Magnetization steps of spins 1/2 on a polyhedron of 6 triangles and 9 quadrilaterals

All 14 sites have spin s = 1/2. H = Σ J Sᵢ·Sⱼ over 27 bonds:
J = 1 on the path 1–2–…–14, 1–4, 1–12, 2–8, 2–12, 3–7, 4–7, 5–12, 5–13, 6–14, 7–9, 7–14, 8–11, 10–12, 10–14
Bound the lowest energy E(S) of each total spin. With M the total Sᶻ, which M are provably the ground state's in H − hM?

Bounds on E(S) are rounded outwards (lower ones down, upper ones up), and the largest ε is rounded up. Gaps, steps and percentages come from the printed numbers.

The polarized state has E(7) = 27×0.25 = 6.75. A magnon Σ uᵢS⁻ᵢ lowers this by ε if εuᵢ = Σⱼ J sⱼ(uᵢ − uⱼ). Here Σⱼ J sⱼ is 1.5 on {1,3,6,9,11,13}, 2 on {2,4,5,8,10,14} and 3 on {7,12}, which leads to ε(ε − 1)(ε − 3/2)²(ε − 5/2)(ε − 7/2)(ε² − 6ε + 33/4)(ε³ − (11/2)ε² + (35/4)ε − 31/8)² = 0. The largest ε is the top root of ε² − 6ε + 33/4, just under 3.8661. Magnons are bosons whose hard cores and SᶻSᶻ repulsion (J > 0) only raise the energy, so E(7 − k) ≥ 6.75 − 3.8661k, and ε is the saturation field.

For S = 5, split H − (91/22)M into solvable pieces and their symmetry images, whose minima add up to a lower bound. S(A) sums the spins on the sites A, and a ⊗ b → c gives the sizes of two spins and of their sum. M′ is a piece's own M:
  (5/11) S₁·S₄ − (5/11)M′ is least at 1/2 ⊗ 1/2 → 0: (5/11)×(−3/4) − (5/11)×0 = −15/44; likewise S₂·S₃, S₅·S₆, S₈·S₁₁, S₉·S₁₀ and S₁₃·S₁₄
  S₂·S₈ − M′ is least at 1/2 ⊗ 1/2 → 0: −3/4 − 1×0 = −3/4; likewise S₄·S₅ and S₁₀·S₁₄
  (6/11) S₂·S(1,3) − (9/11)M′ is least at 1/2 ⊗ 1 → 1/2: (6/11)×(−1) − (9/11)×(1/2) = −21/22; likewise S₄·S(1,3), S₅·S(6,13), S₈·S(9,11), S₁₀·S(9,11) and S₁₄·S(6,13)
  (4/11) S₇·S(4,8,14) − (8/11)M′ is least at 1/2 ⊗ 3/2 → 1: (4/11)×(−5/4) − (8/11)×1 = −13/11; likewise S₁₂·S(2,5,10)
  (2/11) S₇·S(3,4,6,9) − (5/11)M′ is least at 1/2 ⊗ 2 → 3/2: (2/11)×(−3/2) − (5/11)×(3/2) = −21/22 [6 images]
  (5/22) S(1,2,12)² − (15/22)M′ is least at spin 1/2: (5/22)×(3/4) − (15/22)×(1/2) = −15/88; likewise S(3,4,7)², S(5,12,13)², S(6,7,14)², S(7,8,9)² and S(10,11,12)²
Bonds in several pieces get their full J: 6/11 + 5/11 = 1 on 1–2, 1–4; 5/11 + 3×2/11 = 1 on 1–12; 5/11 + 4/11 + 2/11 = 1 on 2–12 (and bonds equivalent by symmetry). The pieces' fields total 2×9/11 + 15/22 + 4×5/11 = 91/22 on 1, 3, 6, 9, 11, 13; 1 + 9/11 + 8/11 + 15/22 + 2×5/11 = 91/22 on 2, 4, 5, 8, 10, 14; 8/11 + 3×15/22 + 3×5/11 = 91/22 on 7, 12. Subtract the squares' s(s+1) terms, 135/44. The sum is −6×15/44 − 3×3/4 − 6×21/22 − 2×13/11 − 6×21/22 − 6×15/88 − 135/44 = −977/44, so at M = S, E(S) ≥ −977/44 + (91/22)S.

A moment bound minimizes ⟨H⟩ requiring only ⟨O†O⟩ ≥ 0 for spin polynomials O of a given degree, and that S² acts as S(S+1) in the moments used. From degree 2 it also uses two facts about a sector's lowest state: ⟨[H, Sᵢ·Sⱼ×Sₖ]⟩ = 0, and ⟨[O, [H, O]]⟩ ≥ 0 for O = Σ c Sᵢ·Sⱼ. At S = 5 the sizes are 19 (<0.1 s) and 551 (1 s) moments. Certified bounds on E(S), with the pieces retuned for each S:
S | multiplets | magnons ≥ | pieces ≥ | degree 1 ≥ | degree 2 ≥ | trial ≤
6 | 13 | 2.883 | 2.613 | −5.354 | 2.883 | 2.884
5 | 77 | −0.983 | −1.523 | −7.724 | −0.709 | −0.655
4 | 273 | −4.849 | −4.750 | −9.640 | −3.127 | −2.741
3 | 637 | −8.715 | −7.650 | −11.106 | −5.130 | −4.783
2 | 1001 | −12.581 | −9.000 | −12.136 | −6.522 | −6.081
1 | 1001 | −16.447 | −9.750 | −12.767 | −7.351 | −6.884
0 | 429 | −20.313 | −9.750 | −13.057 | −7.685 | −7.507

Relative to the spectrum's width, about 6.75 + 7.507 = 14.257, the worst gaps to the trial energies are 90% for magnons (at S = 0), 20% for pieces (at S = 2), 58% for degree 1 (at S = 6) and 3.3% for degree 2 (at S = 1).

M = S is lowest wherever its trial energy − hS is below the lower bound − hS′ of every other spin S′. That proves these steps below saturation:
  M = 0 between h = 0 and −7.351 + 7.507 = 0.156
  M = 5 between h = −0.655 + 3.127 = 2.472 and 2.883 + 0.655 = 3.538
  M = 6 between h = 2.884 + 0.709 = 3.593 and 6.75 − 2.884 = 3.866
The widest of these, at 5/7 of the full M, spans 28% of the saturation field. The table leaves M = 1, 2, 3 and 4 undecided.